Where the heavier nuclei go in He₃H₂⁷⁺ as a piece of the face-centred cubic lattice

Sites 1–5 are fixed at (0,1,0), (0,1,2), (1,1,1), (2,0,1) and (2,2,1), in units of 1.4/√2. Arrangement I has He on 1, 2 and 3; II has He on 1, 2 and 4; III has He on 1, 3 and 4. The other sites hold protons. An electron in ℝ³ has H = −½Δ − Σ Zᵢ/rᵢ in atomic units, Zᵢ being the 5 charges and rᵢ its distances to them. How do I, II and III rank by the ground energy E, and by E + U with the nuclear repulsion U?

Bounds are rounded outwards (lower ones down, upper ones up). Differences and the percentage come from the printed bounds.

First, each one's point group, its repulsion, and the upper bound from an atomic orbital exp(−Zᵢrᵢ) on the best site:
I (C₂v): U = 12/1.4 + 5/√3.92 + 8/√5.88 is in [14.3959, 14.3960]. Site 3 feels the potential 6/1.4 ≈ 4.29, and gives E ≤ −6.22.
II (Cs): U = 7/1.4 + 6/√3.92 + 12/√5.88 is in [12.9791, 12.9792]. Site 1 feels the potential 1/1.4 + 2/1.98 + 3/2.42 ≈ 2.96, and gives E ≤ −4.94.
III (C₂): U = 12/1.4 + 4/√3.92 + 9/√5.88 is in [14.3032, 14.3033]. Site 3 is as in I.

By Lieb's monotonicity theorem, E can't fall if none of the 10 distances shrinks. No matching of equal nuclei does that for any two of I, II and III.

Write E = −k²/2. Relative to −½Δ + k²/2, each k/rᵢ has the eigenvalue 1/n on the nth shell of Sturmians (hydrogen orbitals with exponent k) about its site. Raising these to 1/(N+1) past shell N can only strengthen the attraction, and dropping them only weaken it, so finite matrices enclose E (Birman–Schwinger). The table has these enclosures, and how many of the 3 pairs they order.
N | I | II | III | by E | by E+U | time
2 | [−8.25, −4.11] | [−8.05, −3.50] | [−8.24, −4.04] | 0 | 0 | 30 ms
4 | [−6.59, −5.98] | [−5.84, −5.19] | [−6.55, −5.94] | 2 | 1 | 40 ms
6 | [−6.46, −6.31] | [−5.64, −5.47] | [−6.42, −6.27] | 2 | 2 | 90 ms
8 | [−6.425, −6.357] | [−5.595, −5.522] | [−6.385, −6.317] | 2 | 2 | 0.3 s
11 | [−6.410, −6.381] | [−5.577, −5.546] | [−6.370, −6.340] | 3 | 3 | 2.1 s

With the best bounds above, the differences in E are III − I in [0.011, 0.070] and II − III in [0.763, 0.824]. So I < III < II. The widest enclosure is 3.9% of the least difference between I and II, 0.804. The differences in E + U are III − II in [0.500, 0.562] and I − III in [0.022, 0.082]. So II < III < I.